Quantum Max Cut on a pair of 5-rings joined through a linking site

On 11 qubits, hᵢⱼ = (1 − SWAPᵢⱼ)/2 projects on a singlet. Bound the top eigenvalue λ of Σ hᵢⱼ over the 12 edges 1–2, 1–5, 1–11, 2–3, 3–4, 4–5, 6–7, 6–10, 6–11, 7–8, 8–9, 9–10.

Bounds are rounded outwards (lower ones down, upper ones up). Percentages come from the printed bounds, and the share of λ that the matching achieves is rounded down.

Any state's score bounds λ from below. A maximum cut, {1,3,5,6,8,10} | {2,4,7,9,11}, misses 1–5, 6–10, and scores 10/2 as a product state. Singlets on the matching 1–5, 3–4, 6–11, 7–8, 9–10 leave 1/4 on the other edges, and score 5 + 7/4 = 6.75.

From above, a star of d edges has Σh ≤ (d+1)/2, so the positive parts of 2⟨h⟩ − 1 form a fractional matching. Its dual, yᵢ + yⱼ ≥ 1 with y = 1/2 on every vertex, gives λ ≤ (12 + 5.5)/2 = 8.75.

Squares of Hermitian operators are nonnegative, and expand by h² = h and {hᵢⱼ, hᵢₖ} = (hᵢⱼ + hᵢₖ − hⱼₖ)/2. Images are under the 8 symmetries generated by (7 10)(8 9), (2 5)(3 4) and (1 6)(2 7)(3 8)(4 9)(5 10).
  (5 − 2(h₁,₂ + h₁,₅) − 3h₁,₁₁)² = 25 − 11(h₁,₂ + h₁,₅) − 15h₁,₁₁ − 2h₂,₅ − 3(h₂,₁₁ + h₅,₁₁), weight 12, 2 images
  (9 − 5h₁,₂ − 7h₂,₃)² = 81 − 47.5h₁,₂ − 59.5h₂,₃ − 17.5h₁,₃, weight 1, 4 images
  (4 − 3h₂,₃ − 2h₃,₄)² = 16 − 12h₂,₃ − 9h₃,₄ − 3h₂,₄, weight 10, 4 images
The weighted sum is ≥ 0, with constant 2×12×25 + 4×81 + 4×10×16 = 1564. Dropping non-edges, each coefficient of −h should reach 180:
  1–2, 1–5, 6–7, 6–10: 12×11 + 47.5 = 179.5, short by 0.5 each
  1–11, 6–11: 12×15 = 180
  2–3, 4–5, 7–8, 9–10: 59.5 + 10×12 = 179.5, short by 0.5 each
  3–4, 8–9: 2×10×9 = 180
Since h ≤ 1, λ ≤ (1564 + 4)/180 < 8.7112.

Diagonalization certifies 7.59035 ≤ λ ≤ 7.59036. Measured from the lower end, the stars are 15% off and these squares 15%. At level k of a hierarchy, a semidefinite program finds the best sum of squares of degree-k polynomials in Paulis or swaps:
  Pauli level 1 (15 moments): λ ≤ 10.5677, 39% off
  swap level 1 (188 moments): λ ≤ 7.8610, 3.6% off
  Pauli level 2 (188 moments, 0.2 s): λ ≤ 7.7020, 1.5% off
  swap level 1 plus products of two edges (409 moments, 0.3 s): λ ≤ 7.59074, 0.0051% off

Uncertified ⟨h⟩ at swap level 1 (in brackets, the top eigenstate), for one edge of each symmetry class: 0.55 (0.45) on 1–2, 0.72 (0.71) on 1–11, 0.77 (0.91) on 2–3, 0.57 (0.36) on 3–4. The relaxation puts 17.726 on the 55 pairs within {1…11}, where a total spin ≥ 1/2 allows (11 − 1)(11 + 3)/8 = 17.5. That constraint alone gains almost nothing. Summed before rounding, the relaxation puts 3.214 on 1–2, 1–5, 2–3, 3–4, 4–5, whose top eigenvalue is ≈ 3.118. That constraint with its symmetry images gives 7.7346, closing 47% of the gap.

Total spin 11/2 scores 0. For each lower total spin S, the top eigenvalue, and its bound from swap level 1 with ⟨hS²⟩ = S(S+1)⟨h⟩ imposed:
  S = 9/2, irrep [10,1], dimension 11 − 1 = 10: x/2 ≈ 2.309, where x² − 7x + 11 = 0; bound 2.332
  S = 7/2, irrep [9,2], dimension 55 − 11 = 44: 4.296; bound 4.499
  S = 5/2, irrep [8,3], dimension 165 − 55 = 110: 5.768; bound 6.222
  S = 3/2, irrep [7,4], dimension 330 − 165 = 165: 7.212; bound 7.400
  S = 1/2, irrep [6,5], dimension 462 − 330 = 132: 7.590; bound 7.858
Only S = 1/2 has a bound reaching λ.

By the printed squares alone, the matching achieves 6.75/8.7112 ≥ 77.4% of λ. With an integral matching the star formula would read (12 + 5)/2 = 8.5, which the squares miss but diagonalization confirms.